Boundary terms in a cluster bound for the infinite-U Hubbard model on the triangular tube at n = 1/3

Spin-½ electrons move on an infinite one-dimensional lattice with sites A, B and C in each cell, and the operators c are projected so that no site is doubly occupied. Each cell's bonds, with the far end's cell offset in brackets, are of two types:
  α (legs): A–A(1), B–B(1), C–C(1)
  β (rungs): A–B, A–C, B–C
Each site has four bonds.

  H = −Σ_bonds t T_ij,

with T_ij = Σ_σ (c†_iσ c_jσ + h.c.) and n_i = n_i↑ + n_i↓. Here t = −1. There are n = 1/3 electrons per site, or 1 per cell, and e is the ground-state energy per site.

Take the cluster A0 B0 A1 B1 C1 A2, with sites numbered 1 to 6 in that order. Sites are named by position, so B1 is site B of cell 1. Which equalities between the means of equivalent operators raise its lower bound on e most, once the weights of H's own terms are optimized?

Bounds are rounded outwards (lower ones down, upper ones up). Gaps and percentages come from the printed numbers.

Averaging a ground state over the lattice's symmetries keeps its energy and gives equivalent terms equal means. All sites are equivalent. So if a cluster operator h has the same total coefficient, for each type of term, as one cell of H − μ Σ n_i, then 3e − μ = ⟨h⟩, which is at least the lowest level λ of h over all sectors of particle number and Sᶻ. Each bound has its own best μ, and a cluster's means refer to a mixture of the lowest states of h with the right density. The cluster has the bonds α 13 24 36, β 12 34 35 45. Equal weights give
  h = (T_13 + T_24 + T_36) + 0.75(T_12 + T_34 + T_35 + T_45) − μ[0.5(n_1 + n_2 + n_3 + n_4 + n_5 + n_6)],
and e ≥ −1.0175 at μ ≈ −0.84. The largest sector has 90 states. Some of the means that should agree are (uncertified)
  T_13 −0.585, T_24 −0.754, T_36 −0.601;
  T_12 −0.334, T_34 −0.121, T_35 −0.502, T_45 −0.526;
  n_1 0.219, n_2 0.333, n_3 0.485, n_4 0.428, n_5 0.336, n_6 0.198.
The optimized weights, at μ = −1.39, round to
  h = 1.49 T_13 + 0.14 T_24 + 1.37 T_36 + 0.15 T_12 + 1.16 T_34 + 1.08 T_35 + 0.61 T_45 + 0.34 n_1 + 0.11 n_2 + 2.27 n_3 + 0.67 n_4 + 0.55 n_5 + 0.23 n_6.
With 0, 1, 2, … electrons the lowest levels are about 0.00, −1.31, −1.381, −1.31, −1.02, −0.01, 4.17. The proved minimum gives e ≥ [−1.3813 − 1.39]/3 ≥ −0.9238. A separate certificate, not shown, has less rounded coefficients, and its own minimum over all particle numbers gives −0.9224.

Upper bounds come from trial states. Uncorrelated sites, filled at random, have energy 0. A Fermi sea with one fixed spin direction on each site (a net spin of 0.17 per site) gives e ≤ −0.7577. Matrix-product states of bond dimension 16, 40 and 100 give e ≤ −0.7649, −0.7768 and −0.7807. A gap is the distance from a lower bound to −0.7807, relative to the energy 0.7807 gained over the uncorrelated sites.

If operators F and G are equivalent in the lattice, a multiple of F − G may be added to h, and the best one forces ⟨F⟩ = ⟨G⟩. We write S_i for the spin at i and S_ij = ½ c†_i σ c_j + h.c. (σ being the Pauli matrices). For the five types of operator whose means disagree most, among simple ones on up to three orbitals, imposing just the most violated relation gives
  T_14 − T_23, with mean 0.207: e ≥ −0.9182;
  n_2 T_45 − n_3 T_12, with mean 0.133: e ≥ −0.9065;
  n_6 T_14 − n_6 T_15, with mean 0.121: e ≥ −0.9178;
  n_5 T_24 − n_2 T_13, with mean 0.104: e ≥ −0.9079;
  n_2 T_14 − n_4 T_23, with mean 0.092: e ≥ −0.9154.
Each step below makes such trials and keeps the best, reoptimizing all coefficients. An arrow is a translation, and ~ another symmetry.
step | F | G | their sites | ⟨F⟩, ⟨G⟩ before | both after | lower bound | its rise as a share of the starting gap
1 | n_2 T_45 | n_3 T_12 | B0 B1 C1 ~ A1 A0 B0 | 0.042, −0.091 | −0.049 | −0.9065 | 11%
2 | n_4 T_56 | n_1 T_25 | B1 C1 A2 ~ A0 B0 C1 | 0.146, 0.082 | 0.122 | −0.9031 | 2.4%
3 | S_1·S_56 | S_1·S_46 | A0 C1 A2 ~ A0 B1 A2 | −0.019, −0.065 | −0.042 | −0.9004 | 1.9%
4 | n_1 T_23 | n_4 T_25 | A0 B0 A1 ~ B1 B0 C1 | 0.052, −0.021 | 0.023 | −0.8972 | 2.3%
5 | n_6 T_35 | n_6 T_34 | A2 A1 C1 ~ A2 A1 B1 | −0.005, −0.072 | −0.039 | −0.8940 | 2.3%
6 | T_56 | T_23 | C1 A2 ~ B0 A1 | 0.301, 0.224 | 0.243 | −0.8924 | 1.1%
7 | n_3 T_46 | n_3 T_56 | A1 B1 A2 ~ A1 C1 A2 | 0.037, −0.005 | 0.015 | −0.8904 | 1.4%
8 | S_5·S_12 | S_1·S_45 | C1 A0 B0 ~ A0 B1 C1 | −0.010, −0.039 | −0.030 | −0.8890 | 1.0%
9 | S_2·S_13 | S_5·S_13 | B0 A0 A1 ~ C1 A0 A1 | 0.008, −0.019 | −0.012 | −0.8880 | 0.7%

At step 4 the largest mismatch, 0.093 between T_56 and T_46, would have gained 0.0004, against 0.0032 for the one kept.

Optimizing the weights of H's terms imposes 10 relations and gives −0.9224. Whole families add to that:
family | more relations | lower bound | share of that gap closed
+ n_k T_ij | 42 | −0.8876 | 25%
+ S_k·S_ij | 42 | −0.8879 | 24%
+ n_i n_j | 10 | −0.9063 | 11%
+ T_ij | 5 | −0.9067 | 11%
+ S_i·S_j | 10 | −0.9137 | 6.1%
+ the families on up to two orbitals together | 25 | −0.8913 | 22%
The single families' largest mismatches at the optimized weights are n_2 T_45 0.042 against n_3 T_12 −0.091; S_4·S_25 0.021 against S_1·S_23 −0.048; n_2 n_3 0.109 against n_2 n_5 0.031; T_14 0.400 against T_23 0.193; S_1·S_5 0.016 against S_2·S_3 −0.020.
The families n_k n_i n_j and n_k S_i·S_j, with 54 relations in all, gain next to nothing alone and have no row.

Result: −0.8876 ≤ e ≤ −0.7807, a gap of 14%. The lower bound comes from adding the family n_k T_ij, by a separate certificate that is not shown. The best mean-field energy found, −0.7577, is too high by 0.0230 to 0.1299.